Magnetization steps of spins 1 on a ring of 4 diamonds

All 12 sites have spin s = 1. H = Σ J Sᵢ·Sⱼ over 20 bonds:
J = 1 on the path 1–2–…–12, 1–3, 1–11, 1–12, 2–4, 4–6, 5–7, 7–9, 8–10, 10–12
Bound the lowest energy E(S) of each total spin. With M the total Sᶻ, which M are provably the ground state's in H − hM?

Bounds on E(S) are rounded outwards (lower ones down, upper ones up). Gaps, steps and percentages come from the printed numbers.

The polarized state has E(12) = 20×1 = 20. A magnon Σ uᵢS⁻ᵢ lowers this by ε if εuᵢ = Σⱼ J sⱼ(uᵢ − uⱼ). Here Σⱼ J sⱼ is 4 on {1,4,7,10} and 3 on {2,3,5,6,8,9,11,12}, which leads to ε(ε − 2)(ε − 4)⁵(ε − 6)(ε² − 6ε + 4)² = 0. The largest ε is 6. With each spin split into 2s spins 1/2, magnons are bosons whose hard cores and SᶻSᶻ repulsion (J > 0) only raise the energy, so E(12 − k) ≥ 20 − 6k, and ε is the saturation field. A mode with this ε has u = 2 on {1,4,7,10} and −1 on {2,3,5,6,8,9,11,12}.

For S = 4, split H − M into solvable pieces and their symmetry images, whose minima add up to a lower bound. S(A) sums the spins on the sites A, and a ⊗ b → c gives the sizes of two spins and of their sum. M′ is a piece's own M:
  0.5 S₁·S(2,3,11,12) is least at 1 ⊗ 4 → 3: 0.5×(−5) = −2.5; likewise S₄·S(2,3,5,6), S₇·S(5,6,8,9) and S₁₀·S(8,9,11,12)
  0.25 S(1,2,3)² − 0.5M′ is least at spin 0: 0.25×0 − 0.5×0 = 0 [8 images]
Bonds in several pieces get their full J: 2×0.5 = 1 on 1–2, 2–3 (and bonds equivalent by symmetry). The pieces' fields total 2×0.5 = 1 on every site. Subtract the squares' s(s+1) terms, 12. The sum is −4×2.5 − 12 = −22, so at M = S, E(S) ≥ −22 + S.

A moment bound minimizes ⟨H⟩ requiring only ⟨O†O⟩ ≥ 0 for spin polynomials O of a given degree (at degree 3, scalars and vectors on connected sites), and that S² acts as S(S+1) in the moments used. From degree 2 it also uses two facts about a sector's lowest state: ⟨[H, Sᵢ·Sⱼ×Sₖ]⟩ = 0, and ⟨[O, [H, O]]⟩ ≥ 0 for O = Σ c Sᵢ·Sⱼ. At S = 4 the sizes are 7 (<0.1 s), 109 (<0.1 s) and 312 (0.2 s) moments. Certified bounds on E(S), with the pieces retuned for each S:
S | multiplets | magnons ≥ | pieces ≥ | degree 1 ≥ | degree 2 ≥ | degree 3 ≥ | trial ≤
11 | 11 | 14.000 | 14.000 | 0.999 | 13.767 | 13.998 | 14.000
10 | 66 | 8.000 | 8.000 | −4.501 | 8.032 | 8.286 | 8.338
9 | 274 | 2.000 | 2.000 | −9.501 | 2.797 | 3.060 | 3.145
8 | 869 | −4.000 | −4.000 | −14.001 | −1.935 | −1.672 | −1.576
7 | 2211 | −10.000 | −8.000 | −18.001 | −6.160 | −5.912 | −5.813
6 | 4642 | −16.000 | −12.000 | −21.501 | −9.872 | −9.657 | −9.571
5 | 8162 | −22.000 | −16.000 | −23.996 | −13.064 | −12.903 | −12.835
4 | 12,078 | −28.000 | −18.000 | −23.825 | −15.661 | −15.608 | −15.598
3 | 14,938 | −34.000 | −19.000 | −23.399 | −16.045 | −15.738 | −15.551
2 | 15,026 | −40.000 | −20.000 | −22.715 | −16.124 | −15.748 | −15.544
1 | 11,298 | −46.000 | −21.000 | −21.751 | −15.932 | −15.627 | −15.400
0 | 4213 | −52.000 | −22.000 | −20.001 | −15.464 | −15.363 | −15.336

Relative to the spectrum's width, about 20 + 15.598 = 35.598, the worst gaps to the trial energies are 103% for magnons (at S = 0), 19% for pieces (at S = 0), 37% for degree 1 (at S = 11), 1.6% for degree 2 (at S = 2) and 0.64% for degree 3 (at S = 1).

M = S is lowest wherever its trial energy − hS is below the lower bound − hS′ of every other spin S′. That proves these steps below saturation:
  M = 4 between h = −15.598 + 15.738 = 0.14 and −12.903 + 15.598 = 2.695
  M = 5 between h = −12.835 + 15.608 = 2.773 and −9.657 + 12.835 = 3.178
  M = 6 between h = −9.571 + 12.903 = 3.332 and −5.912 + 9.571 = 3.659
  M = 7 between h = −5.813 + 9.657 = 3.844 and −1.672 + 5.813 = 4.141
  M = 8 between h = −1.576 + 5.912 = 4.336 and 3.06 + 1.576 = 4.636
  M = 9 between h = 3.145 + 1.672 = 4.817 and 8.286 − 3.145 = 5.141
  M = 10 between h = 8.338 − 3.06 = 5.278 and 14 − 8.338 = 5.662
  M = 11 between h = 14 − 8.286 = 5.714 and 20 − 14 = 6
The widest of these, at 1/3 of the full M, spans 43% of the saturation field. With the upper and lower bounds swapped, the same test shows that S = 0 is never lowest at any h ≥ 0. The table leaves M = 1, 2 and 3 undecided.